A two-dimensional trion with unlike holes: a lower bound from the local energy, built term by term

Particles 1, 2 and 3 move in the xy plane with masses 4, 80 and 1 and charges 1, 1 and −1, and their centre of mass is at rest. The distances of 1 and 2 from 3 are a and b, and from each other u. Throughout, ∇² stands for Σ∇ᵢ²/mᵢ and ∇f·∇g for Σ∇ᵢf·∇ᵢg/mᵢ, summed over the moving particles. E is the ground-state energy. In units with ħ = 1, in which the Coulomb energy of unit charges at unit distance is 1,
  H = −∇²/2 + V, with V = −1/a − 1/b + 1/u.
A large variational calculation gives E ≈ −2.1801 (computed), and the continuum starts at −160/81. The task is to prove a lower bound without a basis set.

The configurations are |a − b| ≤ u ≤ a + b. The cosines of the triangle's angles at 1, 2 and 3 are c₁ = (a² + u² − b²)/(2au), c₂ = (b² + u² − a²)/(2bu) and c = (a² + b² − u²)/(2ab). The lowest state is unique and has no nodes, so it is a function of a, b and u. With Δ = ∇²,
  |∇a|² = 5/4, |∇b|² = 81/80, |∇u|² = 21/80, ∇a·∇b = c, ∇a·∇u = c₁/4, ∇b·∇u = c₂/80, Δa = 5/(4a), Δb = 81/(80b), Δu = 21/(80u).

The local energy of φ = exp(−S) is
  W = Hφ/φ = V + ΔS/2 − |∇S|²/2.
For any state ψ of this form, integration by parts gives ⟨ψ|H − W|ψ⟩ = ∫|∇ψ − ψ∇φ/φ|²/2 ≥ 0, so E ≥ inf W (Barta's inequality). Here S must be finite inside the region. It may have cusps, but no kink across a surface, which would add a delta function to W. W is concave in the coefficients of S, so optimizing them is a convex problem with one constraint for each configuration, and only a few constraints are active. Adding a multiple of f to S changes W at the rate Δf/2 − ∇S·∇f. It can raise the best bound by at most its coefficient times the sum of these rates, weighted by the active constraints' Lagrange multipliers. Limits are for ε → 0⁺. Where W diverges, the constraint is that its leading coefficient is not negative, and the rates are those of that coefficient. The rates use the printed coefficients. Multipliers and optimized values are only computed. The multipliers add up to 1, apart from those where W diverges, and negligible ones are left out. “Proved” means that W ≥ the bound, with its denominators cleared, was verified rigorously for all configurations by Bernstein subdivision. Proved bounds are rounded down, and the gaps and their percentages come from the bounds and E as printed.

Start with S = αa + βb + γu, for which
  W = (5α − 8)/(8a) + (81β − 160)/(160b) + (21γ + 160)/(160u) − 5α²/8 − 81β²/160 − 21γ²/160 − αβc − αγc₁/4 − βγc₂/80.
With γ = 0, β = 2 and α = 1.6, E ≥ −6.9 is proved, which leaves a gap of 4.7 to the computed E.
At the optimum, the active constraints are:
  (1) a = 1/ε + 1, b = 1, u = 1/ε (particle 1 far away, in line on the same side of 3): W → −5α²/8 − αβ − αγ/4 − 81β²/160 + βγ/80 − 21γ²/160 + 81β/160 − 1, multiplier 0.5
  (2) a = 1, b = 1/ε + 1, u = 1/ε (particle 2 far away, in line on the same side of 3): W → −5α²/8 − αβ + αγ/4 − 81β²/160 − βγ/80 − 21γ²/160 + 5α/8 − 1, multiplier 0.5
  (3) a = 1 + ε, b = ε, u = 1 (particle 2 at 3, in line on the same side of 3): εW → 81β/160 − 1, multiplier 6.6
  (4) a = ε, b = 1 + ε, u = 1 (particle 1 at 3, in line on the same side of 3): εW → 5α/8 − 1, multiplier 5.9
Constraint (1) lies on a = 1/ε + ℓ, b = ℓ, u = 1/ε for some ℓ, where
  W → (81β − 160)/(160ℓ) − 5(α + 0.8β + 0.2γ)²/8 − 17(β − γ)²/160.

Each new term comes from a scan of simple ones, with constants sized from the variational wave function. Every candidate in turn is added, with all the coefficients roughly optimized, and one is picked by how much of the gap it closes, with a penalty for a long Δf. The other candidates shown are sampled afterwards, favouring those that gain, but leaving out any that beat it or nearly tie. Pairs of the candidates shown are tried too, though some may be skipped. A pair is kept only if it looks clearly better than those tried that include the term picked and have no tiny coefficient. The search also tries dropping a term that it added earlier, or changing any constant in it. These tries are reported only when they are adopted.

Round 1. About 190 candidates are tried for a term δf, including these:
  f = (u − a)²/(2 + b)², Δf = −5(u − a)/(2a(2 + b)²) + 21(u − a)/(40u(2 + b)²) + (121 − 40c₁)/(40(2 + b)²) − 81(u − a)²/(40b(2 + b)³) + (80c − c₂)(u − a)/(10(2 + b)³) + 243(u − a)²/(40(2 + b)⁴).
  f = ab/(a + b), Δf = (81a⁴ + 79a³b + 60ab³ − 160abu² + 100b⁴)/(80ab(a + b)³).
  f = b²/(a + u), Δf = 81/(20(a + u)) − 5b²/(4a(a + u)²) − 21b²/(80u(a + u)²) − b(80c + c₂)/(20(a + u)²) + b²(121 + 40c₁)/(40(a + u)³).
One more from the sample is left out, because its weighted sum of rates is unreliable.
With all the coefficients optimized again:
  f | rates at (1), (2), (3), (4) | weighted sum | best δ | bound
  (u − a)²/(2 + b)² | −0.57, 0, 0, −0.14 | −1.1 | no gain (meaning under about 1% of what is left to gain)
  ab/(a + b) | −3.1, −3.4, 0.51, 0.63 | 3.8 | 0.37 | −5.5
  b²/(a + u) | 0, −4.3, 0, −0.63 | −5.9 | −0.18 | −6.0
Keep ab/(a + b), so that S = αa + βb + γu + δab/(a + b).
With δ = 0.37, γ = 0.2, β = 1.61 and α = 1.25, E ≥ −5.5 is proved, which leaves a gap of 3.3.
At the optimum, the active constraints are:
  (1) a = 1/ε² + 1/ε, b = 1/ε, u = 1/ε² (both far away, in line on the same side of 3): W → −5α²/8 − αβ − αγ/4 − αδ − 81β²/160 + βγ/80 − 81βδ/80 − 21γ²/160 + γδ/80 − 81δ²/160, multiplier 0.74
  (2) a = 1/ε, b = 1/ε² + 1/ε, u = 1/ε² (both far away, in line on the same side of 3): W → −5α²/8 − αβ + αγ/4 − 5αδ/4 − 81β²/160 − βγ/80 − βδ − 21γ²/160 + γδ/4 − 5δ²/8, multiplier 0.26
  (3) a = 1 + ε, b = ε, u = 1 (particle 2 at 3, in line on the same side of 3): εW → 81β/160 + 81δ/160 − 1, multiplier 4.9
  (4) a = 0.27ε, b = ε, u = 1.27ε (both at 3, in line on opposite sides of 3): the coefficient of 1/ε in W, multiplier 1.5

Round 2. About 190 candidates are tried for a term ηf, including these:
  f = 1/(1 + a + b + u), Δf = −5/(4a(1 + a + b + u)²) − 81/(80b(1 + a + b + u)²) − 21/(80u(1 + a + b + u)²) + (101 + 80c + 20c₁ + c₂)/(20(1 + a + b + u)³).
  f = a²/(0.3 + a), Δf = 5/(0.3 + a) − 25a/(4(0.3 + a)²) + 5a²/(2(0.3 + a)³).
  f = ln(2 + b²), Δf = 81/(10(2 + b²)²).
  f = u/(2 + a + b), Δf = 21/(80u(2 + a + b)) − (20c₁ + c₂)/(40(2 + a + b)²) − 5u/(4a(2 + a + b)²) − 81u/(80b(2 + a + b)²) + u(181 + 160c)/(40(2 + a + b)³).
  f = 1/(10 + a + b + u), Δf = −5/(4a(10 + a + b + u)²) − 81/(80b(10 + a + b + u)²) − 21/(80u(10 + a + b + u)²) + (101 + 80c + 20c₁ + c₂)/(20(10 + a + b + u)³).
  f = u/(0.5 + a + b), Δf = 21/(80u(0.5 + a + b)) − (20c₁ + c₂)/(40(0.5 + a + b)²) − 5u/(4a(0.5 + a + b)²) − 81u/(80b(0.5 + a + b)²) + u(181 + 160c)/(40(0.5 + a + b)³).
  f = (u − a)³/(0.2 + b)², Δf = −15(u − a)²/(4a(0.2 + b)²) + 63(u − a)²/(80u(0.2 + b)²) + 3(121 − 40c₁)(u − a)/(40(0.2 + b)²) − 81(u − a)³/(40b(0.2 + b)³) + 3(80c − c₂)(u − a)²/(20(0.2 + b)³) + 243(u − a)³/(40(0.2 + b)⁴).
With all the coefficients optimized again:
  f | rates at (1), (2), (3), (4) | weighted sum | best η | bound
  1/(1 + a + b + u) | 0, 0, −0.056, −2.9 | −4.6 | −1.2 | −4.0
  a²/(0.3 + a) | −3.6, −3.6, 0, 0 | −3.6 | −0.65 | −5.0
  ln(2 + b²) | 0, 0, 0, 0 | 0 | no gain
  u/(2 + a + b) | 0, 0, −0.056, 0.052 | −0.20 | no gain
  1/(10 + a + b + u) | 0, 0, −0.0035, −0.029 | −0.061 | −45 | −4.9
  u/(0.5 + a + b) | 0, 0, −0.23, 0.21 | −0.81 | no gain
  (u − a)³/(0.2 + b)² | 3.3, 18, 0, 0 | 7.1 | 0.011 | −5.4
Keep 1/(1 + a + b + u), so that S = αa + βb + γu + δab/(a + b) + η/(1 + a + b + u).
With η = −1.2, δ = 1.26, γ = 0.7, β = 0.96 and α = 0.5, E ≥ −4.04 is proved, which leaves a gap of 1.9.
At the optimum, the active constraints are:
  (1) a = 0.63, b = 0.12, u = 0.51 (in line on the same side of 3): multiplier 0.44
  (2) a = 0.12, b = 0.79, u = 0.67 (in line on the same side of 3): multiplier 0.36
  (3) a = 0.12, b = 0.13, u = 0.25 (in line on opposite sides of 3): multiplier 0.1
  (4) a = 1/ε² + 1/ε, b = 1/ε, u = 1/ε² (both far away, in line on the same side of 3): W → −5α²/8 − αβ − αγ/4 − αδ − 81β²/160 + βγ/80 − 81βδ/80 − 21γ²/160 + γδ/80 − 81δ²/160, multiplier 0.1

Round 3. About 190 candidates are tried for a term ζf, including these:
  f = (u − a)²/(0.5 + a + u).
  f = (a − b)²/(0.3 + u), Δf = 5(a − b)/(2a(0.3 + u)) − 81(a − b)/(40b(0.3 + u)) + (181 − 160c)/(40(0.3 + u)) − 21(a − b)²/(80u(0.3 + u)²) + (a − b)(c₂ − 20c₁)/(20(0.3 + u)²) + 21(a − b)²/(40(0.3 + u)³).
  f = (b − u)²/(1 + a)², Δf = 81(b − u)/(40b(1 + a)²) − 21(b − u)/(40u(1 + a)²) + (51 − c₂)/(20(1 + a)²) − 5(b − u)²/(2a(1 + a)³) + 2(b − u)(c₁ − 4c)/(1 + a)³ + 15(b − u)²/(2(1 + a)⁴).
  f = a²/(0.5 + b + u), Δf = 5/(0.5 + b + u) − 81a²/(80b(0.5 + b + u)²) − 21a²/(80u(0.5 + b + u)²) − a(4c + c₁)/(0.5 + b + u)² + a²(51 + c₂)/(20(0.5 + b + u)³).
  f = u²/(1 + a + b + u), Δf = 21/(20(1 + a + b + u)) − 5u²/(4a(1 + a + b + u)²) − 81u²/(80b(1 + a + b + u)²) − u(105 + 80c₁ + 4c₂)/(80(1 + a + b + u)²) + u²(101 + 80c + 20c₁ + c₂)/(20(1 + a + b + u)³).
  f = (u − a)²/(0.5 + b), Δf = −5(u − a)/(2a(0.5 + b)) + 21(u − a)/(40u(0.5 + b)) + (121 − 40c₁)/(40(0.5 + b)) − 81(u − a)²/(80b(0.5 + b)²) + (80c − c₂)(u − a)/(20(0.5 + b)²) + 81(u − a)²/(40(0.5 + b)³).
With all the coefficients optimized again:
  f | rates at (1), (2), (3), (4) | weighted sum | best ζ | bound
  (u − a)²/(0.5 + a + u) | 0.24, 0.29, −0.086, 0 | 0.20 | no gain
  (a − b)²/(0.3 + u) | −4.5, −6.2, 7.7, −0.28 | −3.5 | −0.41 | −2.86
  (b − u)²/(1 + a)² | 0.56, 0.073, −0.19, 0 | 0.25 | 0.24 | −3.92
  a²/(0.5 + b + u) | −2.7, 0.87, 3.0, −3.0 | −0.87 | −0.41 | −3.80
  u²/(1 + a + b + u) | 0.11, 0.36, −0.21, 1.2 | 0.28 | 2.1 | −3.61
  (u − a)²/(0.5 + b) | 0.187, 1.16, −1.25, −2.74 | 0.10 | no gain
Keep (a − b)²/(0.3 + u), so that S = αa + βb + γu + δab/(a + b) + η/(1 + a + b + u) + ζ(a − b)²/(0.3 + u).
With ζ = −0.4, η = −0.9, δ = −0.06, γ = 0.3, β = 1.4 and α = 0.95, E ≥ −2.89 is proved, which leaves a gap of 0.71.
At the optimum, the active constraints are:
  (1) a = 0.47, b = 0.15, u = 0.46 (77° apart as seen from 3): multiplier 0.59
  (2) a = 1.01/ε, b = 1.06/ε, u = 0.07/ε (both far away, 3° apart as seen from 3): multiplier 0.27
  (3) a = 0.11, b = 0.46, u = 0.45 (78° apart as seen from 3): multiplier 0.14
  (4) a = ε, b = 0.76 + ε, u = 0.76 (particle 1 at 3, in line on the same side of 3): εW → 5α/8 + 5δ/8 − 95ζ/106 − 3125η/31752 − 1, multiplier 0.57

Round 4. The term ab/(a + b) now adds little, as the others alone can reach −2.87.
Drop it, so that S = αa + βb + γu + η/(1 + a + b + u) + ζ(a − b)²/(0.3 + u).
With ζ = −0.38, η = −0.8, γ = 0.4, β = 1.38 and α = 0.94, E ≥ −2.9 is proved, which leaves a gap of 0.72.
At the optimum, the active constraints are:
  (1) a = 0.48, b = 0.14, u = 0.46 (73° apart as seen from 3): multiplier 0.51
  (2) a = 1.014/ε, b = 1.055/ε, u = 0.069/ε (both far away, 3° apart as seen from 3): multiplier 0.25
  (3) a = 0.11, b = 0.46, u = 0.45 (78° apart as seen from 3): multiplier 0.24

Round 5. About 190 candidates are tried for a term δf, including these:
  f = ln(1 − a + b + u), Δf = −5/(4a(1 − a + b + u)) + 81/(80b(1 − a + b + u)) + 21/(80u(1 − a + b + u)) − (101 − 80c − 20c₁ + c₂)/(40(1 − a + b + u)²).
  f = ln(0.3 + u), Δf = 63/(8u(3 + 10u)²).
  f = ln(0.2 + (b − u)²), Δf = 81(b − u)/(40b(0.2 + (b − u)²)) − 21(b − u)/(40u(0.2 + (b − u)²)) + (51 − c₂)/(20(0.2 + (b − u)²)) + (b − u)²(c₂ − 51)/(10(0.2 + (b − u)²)²).
  f = (u − a)²/(0.5 + b)², Δf = −5(u − a)/(2a(0.5 + b)²) + 21(u − a)/(40u(0.5 + b)²) + (121 − 40c₁)/(40(0.5 + b)²) − 81(u − a)²/(40b(0.5 + b)³) + (80c − c₂)(u − a)/(10(0.5 + b)³) + 243(u − a)²/(40(0.5 + b)⁴).
  f = ln(1 + a² + b² + u²), Δf = (202 + 3a² + 60b² + 240u²)/(20(1 + a² + b² + u²)²).
  f = ln(10 + a² + b² + u²), Δf = (2020 + 3a² + 60b² + 240u²)/(20(10 + a² + b² + u²)²).
  f = (b − u)²/(0.5 + b + u)².
With all the coefficients optimized again:
  f | rates at (1), (2), (3) | weighted sum | best δ | bound
  ln(1 − a + b + u) | 0.99, 0, −2.5 | −0.095 | −0.17 | −2.86
  ln(0.3 + u) | −0.33, 0, −0.12 | −0.20 | −1.5 | −2.75
  ln(0.2 + (b − u)²) | −1.9, 0, 6.2 | 0.52 | no gain
  (u − a)²/(0.5 + b)² | 2.4, 0, −0.10 | 1.2 | 0.063 | −2.83
  ln(1 + a² + b² + u²) | 1.2, 0, 1.8 | 1.0 | 0.37 | −2.68
  ln(10 + a² + b² + u²) | 0.23, 0, 0.28 | 0.18 | 0.51 | −2.81
  (b − u)²/(0.5 + b + u)² | 1.0, 0, 0.61 | 0.66 | 0.067 | −2.84
Keep ln(1 + a² + b² + u²), so that S = αa + βb + γu + η/(1 + a + b + u) + ζ(a − b)²/(0.3 + u) + δ ln(1 + a² + b² + u²).
With δ = 0.4, ζ = −0.48, η = −0.9, γ = −0.4, β = 1.174 and α = 0.79, E ≥ −2.7 is proved, which leaves a gap of 0.52.
At the optimum, the active constraints are:
  (1) a = 0.77, b = 0.21, u = 0.7 (63° apart as seen from 3): multiplier 0.79
  (2) a = 0.62, b = 1.05, u = 0.77 (47° apart as seen from 3): multiplier 0.11
  (3) a = 0.04, b = 0.34, u = 0.38 (in line on opposite sides of 3): multiplier 0.06
  (4) a = 1/ε², b = 1/ε, u = 1/ε² + 1/ε (both far away, in line on opposite sides of 3): multiplier 0.04

Round 6. About 180 candidates are tried for a term κf, including these:
  f = u²/(2 + a + b)², Δf = 21/(20(2 + a + b)²) − 5u²/(2a(2 + a + b)³) − 81u²/(40b(2 + a + b)³) − u(20c₁ + c₂)/(10(2 + a + b)³) + 3u²(181 + 160c)/(40(2 + a + b)⁴).
  f = (b − u)/(1 + a), Δf = 81/(80b(1 + a)) − 21/(80u(1 + a)) − 5(b − u)/(4a(1 + a)²) + (c₁ − 4c)/(2(1 + a)²) + 5(b − u)/(2(1 + a)³).
  f = ln(0.5 + a²), Δf = 10/(1 + 2a²)².
  f = u²/(0.5 + a + b), Δf = 21/(20(0.5 + a + b)) − 5u²/(4a(0.5 + a + b)²) − 81u²/(80b(0.5 + a + b)²) − u(20c₁ + c₂)/(20(0.5 + a + b)²) + u²(181 + 160c)/(40(0.5 + a + b)³).
  f = ln(0.3 + u).
With all the coefficients optimized again:
  f | rates at (1), (2), (3), (4) | weighted sum | best κ | bound
  u²/(2 + a + b)² | 0.091, 0.16, −0.35, 0 | 0.068 | 0.96 | −2.63
  (b − u)/(1 + a) | −0.23, −1.2, 3.4, 0 | −0.11 | −0.11 | −2.67
  ln(0.5 + a²) | −1.4, −2.0, 4.9, 0 | −1.0 | −0.040 | −2.65
  u²/(0.5 + a + b) | 0.67, 0.89, −3.1, −0.0052 | 0.44 | 0.16 | −2.63
  ln(0.3 + u) | −0.14, 0.089, −0.45, 0 | −0.13 | −1.4 | −2.56
Keep ln(0.3 + u), so that S = αa + βb + γu + η/(1 + a + b + u) + ζ(a − b)²/(0.3 + u) + δ ln(1 + a² + b² + u²) + κ ln(0.3 + u).
With κ = −1.3, δ = 0.23, ζ = −0.44, η = −0.8, γ = 0.9, β = 1.25 and α = 0.88, E ≥ −2.58 is proved, which leaves a gap of 0.40.
At the optimum, the active constraints are:
  (1) a = 0.97, b = 0.2, u = 0.87 (55° apart as seen from 3): multiplier 0.705
  (2) a = 1/ε², b = 1/ε, u = 1/ε² + 1/ε (both far away, in line on opposite sides of 3): multiplier 0.16
  (3) a = 0.07, b = 0.37, u = 0.34 (60° apart as seen from 3): multiplier 0.09
  (4) a = 0.431, b = 0.062, u = 0.431 (86° apart as seen from 3): multiplier 0.04
  (5) a = 2/ε, b = 1/ε, u = 1/ε (both far away, in line on the same side of 3): W → −5α²/8 − αβ − αγ/4 − αζ/4 − 81β²/160 + βγ/80 + βζ/80 − 21γ²/160 − 21γζ/80 − 21ζ²/160, multiplier 0.005

Round 7. About 180 candidates are tried for a term νf, including these:
  f = ln(0.2 + b), Δf = 81/(16b(1 + 5b)²).
  f = ln(0.5 + a² + b²), Δf = (181 + 2a² + 40b² + 160u²)/(10(1 + 2a² + 2b²)²).
  f = 1/(5 + b + u), Δf = −81/(80b(5 + b + u)²) − 21/(80u(5 + b + u)²) + (51 + c₂)/(20(5 + b + u)³).
  f = a²/(5 + b + u), Δf = 5/(5 + b + u) − 81a²/(80b(5 + b + u)²) − 21a²/(80u(5 + b + u)²) − a(4c + c₁)/(5 + b + u)² + a²(51 + c₂)/(20(5 + b + u)³).
  f = (a − b)²/(2 + a + b).
  f = (u − a)³/(0.2 + b)².
  f = b/(5 + a + u), Δf = 81/(80b(5 + a + u)) − (80c + c₂)/(40(5 + a + u)²) − 5b/(4a(5 + a + u)²) − 21b/(80u(5 + a + u)²) + b(121 + 40c₁)/(40(5 + a + u)³).
With all the coefficients optimized again:
  f | rates at (1), (2), (3), (4), (5) | weighted sum | best ν | bound
  ln(0.2 + b) | −2.6, 0, −2.7, 16, 0 | −1.4 | −0.0069 | −2.56
  ln(0.5 + a² + b²) | −1.3, 0, 3.3, 3.9, 0 | −0.46 | −0.41 | −2.44
  1/(5 + b + u) | −0.000072, 0, 0.0064, −0.20, 0 | −0.0075 | −5.4 | −2.54
  a²/(5 + b + u) | −0.23, 6.1, 0.37, 0.25, −2.5 | 0.84 | 0.097 | −2.50
  (a − b)²/(2 + a + b) | −0.28, 8.3, −1.2, −1.0, 0.29 | 0.98 | 0.078 | −2.50
  (u − a)³/(0.2 + b)² | −1.3, −2.2, 2.3, 0, 2.1 | −1.1 | −0.012 | −2.55
  b/(5 + a + u) | 0.030, 0, −0.22, 1.0, 0 | 0.041 | 0.76 | −2.54
Keep ln(0.5 + a² + b²), so that S = αa + βb + γu + η/(1 + a + b + u) + ζ(a − b)²/(0.3 + u) + δ ln(1 + a² + b² + u²) + κ ln(0.3 + u) + ν ln(0.5 + a² + b²).
With ν = −0.4, κ = −1.6, δ = 0.84, ζ = −0.41, η = −1.3, γ = 1, β = 1.25 and α = 0.84, E ≥ −2.45 is proved, which leaves a gap of 0.27.
The search went further, but those steps are left out, as each gained little or was not proved.

In all, S = 0.84a + 1.25b + u − 1.3/(1 + a + b + u) − 0.41(a − b)²/(0.3 + u) + 0.84 ln(1 + a² + b² + u²) − 1.6 ln(0.3 + u) − 0.4 ln(0.5 + a² + b²)
gives E ≥ −2.45. The gap is 5.7% of the first one, and 130% of the binding energy. Optimized, all the terms give −2.44, and leaving out one that was added earlier would give:
  without 1/(1 + a + b + u): −6.7
  without (a − b)²/(0.3 + u): −6.7
  without ln(1 + a² + b² + u²): −2.62
  without ln(0.3 + u): −2.63